Superlattice of three kinds of layer, with ε₁, ε₂, ε₃, ε₄, ε₅, ε₆, ε₇, ε₈ and ε₉

An infinite stack has layers of kinds A, B and C. A bracket is 1 if the layers that end at i match it, forwards or backwards, and 0 otherwise, where a dot matches any layer. The energy is the sum over i of w = ε₁[B] + ε₂[C] + ε₃[AB] + ε₄[AC] + ε₅[BC] + ε₆[A.A] + ε₇[A.C] + ε₈[ACB] + ε₉[C.C]. Bound the least energy per layer, E₀, over all sequences, for (ε₁, ε₂, ε₃, ε₄, ε₅, ε₆, ε₇, ε₈, ε₉) = (−1, −3, 2, 1, 1, 2, 1, 1, 2), (−6, 4, −2, −2, −4, 2, −3, 3, 1) and (7, 6, 4, 2, 1, 3, 5, −5, −2).

A sequence is a walk v → v′ on 9 states, the last two symbols, and w(x) is the cost of appending x. For any function u, u(v′) − u(v) telescopes, so E₀ ≥ min [w + u(v′) − u(v)] over all steps. Any cycle's mean cost is an upper bound, and the best u reaches the minimum mean cycle.

For (−1, −3, 2, 1, 1, 2, 1, 1, 2), no step is cheaper than appending C to BC, so E₀ ≥ −3. Let fₖ(v) = min [w + fₖ₋₁(v′)], with f₀ = 0, be the least cost of k steps from v.

v | w(A) | w(B) | w(C) | f₁ | f₂ | f₃ | f₄
AA | 2 | 1 | −1 | −1 | −3 | −4 | −5
AB | 4 | −1 | −1 | −1 | −4 | −6 | −7
AC | 3 | 1 | −2 | −2 | −3 | −4 | −5
BA | 0 | 1 | −2 | −2 | −4 | −5 | −6
BB | 2 | −1 | −2 | −2 | −5 | −6 | −7
BC | 2 | 0 | −3 | −3 | −4 | −5 | −6
CA | 1 | 1 | 0 | 0 | −2 | −3 | −5
CB | 3 | −1 | 0 | −1 | −3 | −6 | −7
CC | 2 | 0 | −1 | −1 | −2 | −3 | −6

Cutting the walk into free pieces of k steps gives E₀ ≥ min fₖ/k = −3, −5/2, −2, −7/4. Karp's algorithm finds the cycle (BBCC), which gives E₀ ≤ −3/2, leaving gaps of 38%, 25%, 13%, 6.3%. Gaps are relative to the full range of the energy per layer, from the minimum to the maximum mean cycle, 4. Take u = min [fₖ + (3/2)k] over k = 0 to 4. Then no excess Δ = w + u(v′) − u(v) + 3/2 is negative:

v | u | Δ(A) | Δ(B) | Δ(C)
AA | 0 | 7/2 | 1 | 0
AB | −3/2 | 6 | 0 | 1/2
AC | −1/2 | 5 | 3/2 | 0
BA | −1 | 5/2 | 2 | 0
BB | −2 | 9/2 | 1/2 | 0
BC | −3/2 | 5 | 3/2 | 0
CA | 0 | 5/2 | 1 | 1
CB | −3/2 | 5 | 0 | 3/2
CC | 0 | 7/2 | 0 | 1/2

Δ vanishes along CC → CB → BB → BC → CC, which repeats (BBCC), so E₀ = (ε₁ + ε₂ + ε₅)/2 = −3/2. No other cycle ties. A cheapest fault, …(BBCC) C (BBCC)…, pays 1/2 on CC → CC. Now vary ε₄ alone. As E₀ is concave, certificates at the crossings and limits (not shown) prove the whole table.

a ground state | E₀ | range
(AC) | (1 + 2ε₄)/2 | ε₄ ≤ −7/2
(ACC) | (2ε₄ − 2)/3 | −7/2 ≤ ε₄ ≤ −5/4
(BBCC) | −3/2 | ε₄ ≥ −5/4

For (−6, 4, −2, −2, −4, 2, −3, 3, 1), no step is cheaper than appending B to BC, so E₀ ≥ −6 − 4 = −10.

v | w(A) | w(B) | w(C) | f₁ | f₂ | f₃ | f₄
AA | 2 | −8 | −1 | −8 | −14 | −21 | −27
AB | 0 | −6 | −3 | −6 | −13 | −19 | −26
AC | 0 | −7 | 1 | −7 | −13 | −20 | −26
BA | 0 | −8 | 2 | −8 | −14 | −21 | −27
BB | −2 | −6 | 0 | −6 | −12 | −18 | −24
BC | 1 | −10 | 4 | −10 | −16 | −23 | −29
CA | −3 | −8 | 3 | −8 | −14 | −21 | −27
CB | −5 | −6 | 1 | −6 | −13 | −19 | −26
CC | −5 | −10 | 5 | −10 | −16 | −23 | −29

So E₀ ≥ min fₖ/k = −10, −8, −23/3, −29/4. Karp's algorithm finds the cycle (ABCB), which gives E₀ ≤ −13/2, leaving gaps of 30%, 13%, 10%, 6.5%. Gaps are relative to the full range, 23/2. Take u = min [fₖ + (13/2)k] over k = 0 to 4. Then no excess Δ = w + u(v′) − u(v) + 13/2 is negative:

v | u | Δ(A) | Δ(B) | Δ(C)
AA | −3/2 | 17/2 | 0 | 13/2
AB | 0 | 5 | 1/2 | 0
AC | −1/2 | 11/2 | 0 | 9/2
BA | −3/2 | 13/2 | 0 | 19/2
BB | 0 | 3 | 1/2 | 3
BC | −7/2 | 19/2 | 0 | 21/2
CA | −3/2 | 7/2 | 0 | 21/2
CB | 0 | 0 | 1/2 | 4
CC | −7/2 | 7/2 | 0 | 23/2

Δ vanishes along CB → BA → AB → BC → CB, which repeats (ABCB), so E₀ = (2ε₁ + ε₂ + 2ε₃ + 2ε₅ + 2ε₇)/4 = −13/2. No other cycle ties. A cheapest fault, …(ABCB) BCB (ABCB)…, pays 1/2 on CB → BB and 3 on BB → BC, or 7/2 in all. Now vary ε₂ alone.

a ground state | E₀ | range
(C) | 1 + ε₂ | ε₂ ≤ −16
(BCC) | (2ε₂ − 13)/3 | −16 ≤ ε₂ ≤ −13
(BC) | (ε₂ − 13)/2 | −13 ≤ ε₂ ≤ −4
(ABCB) | (ε₂ − 30)/4 | −4 ≤ ε₂ ≤ 6
(B) | −6 | ε₂ ≥ 6

For (7, 6, 4, 2, 1, 3, 5, −5, −2), no step is cheaper than appending A to BC, so E₀ ≥ 2 − 5 = −3.

v | w(A) | w(B) | w(C) | f₁ | f₂ | f₃ | f₄
AA | 3 | 11 | 13 | 3 | 6 | 9 | 12
AB | 7 | 7 | 12 | 7 | 7 | 10 | 13
AC | 5 | 3 | 11 | 3 | 8 | 5 | 10
BA | 0 | 11 | 8 | 0 | 3 | 6 | 9
BB | 4 | 7 | 7 | 4 | 4 | 7 | 10
BC | −3 | 8 | 6 | −3 | 2 | 5 | 8
CA | 5 | 11 | 6 | 5 | 8 | 11 | 11
CB | 9 | 7 | 5 | 5 | 2 | 7 | 10
CC | 7 | 8 | 4 | 4 | 8 | 10 | 14

So E₀ ≥ min fₖ/k = −3, 1, 5/3, 2. Karp's algorithm finds the cycle (ACBC), which gives E₀ ≤ 11/4, leaving gaps of 79%, 24%, 15%, 10%. Gaps are relative to the full range, 29/4. Take u = min [fₖ − (11/4)k] over k = 0 to 4. Then no excess Δ = w + u(v′) − u(v) − 11/4 is negative:

v | u | Δ(A) | Δ(B) | Δ(C)
AA | 0 | 1/4 | 33/4 | 7
AB | 0 | 3/2 | 11/4 | 7/2
AC | −13/4 | 11/2 | 0 | 23/2
BA | −11/4 | 0 | 11 | 19/4
BB | −3/2 | 0 | 17/4 | 0
BC | −23/4 | 0 | 15/2 | 9
CA | 0 | 9/4 | 33/4 | 0
CB | −7/2 | 7 | 25/4 | 0
CC | 0 | 17/4 | 7/4 | 5/4

Δ vanishes along BC → CA → AC → CB → BC, which repeats (ACBC), so E₀ = (ε₁ + 2ε₂ + 2ε₄ + 2ε₅ + 2ε₈ + 2ε₉)/4 = 11/4. No other cycle ties. A cheapest fault, …(ACBC) ACACBC (ACBC)…, pays 11/2 on AC → CA. Now vary ε₄ alone.

a ground state | E₀ | range
(AC) | (7 + 2ε₄)/2 | ε₄ ≤ −7/2
(ACBC) | (7 + 2ε₄)/4 | −7/2 ≤ ε₄ ≤ 5/2
(A) | 3 | ε₄ ≥ 5/2